Si–D stretches of 1,2-dichlorodisilane, deuterated, with 2 quanta

In 1,2-dichlorodisilane (SMILES Cl[SiH2][SiH2]Cl), with the dihedral Cl–Si–Si–Cl near 180°, take 2 Si–D bonds that share their Si atom (with D in place of H), namely those of one SiD₂ group, and no other motion. With Δrᵢ a bond's extension and Morse parameters a = 1.48 Å⁻¹, let xᵢ = aᵢΔrᵢ ∈ ℝ, pᵢ = −i∂/∂xᵢ and yᵢ = 1 − exp(−xᵢ). Masses, angles and B3LYP/def2-SVP force constants, rounded, give in cm⁻¹

H = 19.7(p₁² + p₂²) − 0.87p₁p₂ + 33000(y₁² + y₂²) + 460y₁y₂.

With eigenvalues E₀ ≤ E₁ ≤ … counted by multiplicity, enclose the cluster E₃ to E₅, in which the bonds share 2 quanta. All claims are about this model, not about experiment.

Bounds, including derived ones and the highest Ritz value, are rounded outwards (lower ones down, upper ones up), and the fraction paid for each cross term is rounded up. Percentages come from the printed numbers.

Uncoupled, the Morse levels are 1612.576(v + ½) − 19.7(v + ½)². In products of those states the cluster's diagonal energies are 4710.0 for |20⟩, |02⟩; 4749.7 for |11⟩. Moving one quantum gives elements such as ⟨20|H|11⟩ = −16.3; for harmonic bonds 1 and 2 with a single quantum it would be −0.435·40.93 + 230/40.93 = −12.2, where 40.93 is √(33000/19.7). The eigenvalues of this block are the usual local-mode estimate, and are not bounds.

To count levels, pay for each cross term out of its two squares (2|ab| ≤ a² + b²). That leaves 0.977 of the pᵢ² terms and 0.993 of the yᵢ² terms, so H is at least a sum of Morse oscillators with levels 1588.335(v + ½) − 19.2469(v + ½)². It gives E₃ ≥ 4639.8, which is 58.9 too low. But it has just 6 states with at most 2 quanta, and the lowest of the others, |03⟩, proves E₆ ≥ 6112.7.

That is 1352 above the highest Ritz value in those 6 products, 4760.34, so Temple's inequality, with that Ritz vector's variance, gives E₅ ≥ 4758.90. For the other levels it would divide by spacings inside the cluster. Lehmann's method needs only the outer gap: if (H − λ)(H − 6112.7) is negative on a j-dimensional space, then E_(6−j) > λ. The table gives the distance between Lehmann's and Ritz's bounds before rounding (but with their floating-point margins), for three levels and for the widest in the cluster, which is also given relative to the cluster's spread of 61.0.

quanta in the basis | functions | E₀ | E₃ | E₅ | widest | widest/spread | time
≤ 2 | 6 | 0.0058 | 1.2 | 1.4 | 1.4 | 2.3% | 20 ms
≤ 4 | 15 | 1.1×10⁻⁵ | 0.13 | 0.065 | 0.13 | 0.21% | 20 ms
≤ 6 | 28 | 8.0×10⁻⁸ | 0.00039 | 0.00035 | 0.00039 | 0.00064% | 30 ms
≤ 8 | 45 | 2.1×10⁻⁸ | 2.9×10⁻⁶ | 3.4×10⁻⁶ | 3.7×10⁻⁶ | 6.1×10⁻⁶% | 30 ms

The best enclosures are 1602.62638 ≤ E₀ ≤ 1602.62639 and the following. The last column is the Ritz state's weight on products with all quanta in one bond, uncertified.

level | enclosure | block's eigenvalue | which is | weight
E₃ | [4698.72300, 4698.72301] | 4699.224 | too high | 0.83
E₄ | [4709.80876, 4709.80877] | 4710.307 | too high | 1.00
E₅ | [4759.71235, 4759.71236] | 4760.204 | too high | 0.17

The same calculation encloses the lower clusters. The lowest 2 levels of a cluster span [23.484, 23.485] with 1 quantum and [11.085, 11.086] with 2. So for these Si–D bonds the span provably shrinks from 1 to 2 quanta.

Gaps and ratios use the printed bounds unless stated. Intermediate decimals and uncertified values are each rounded from full precision.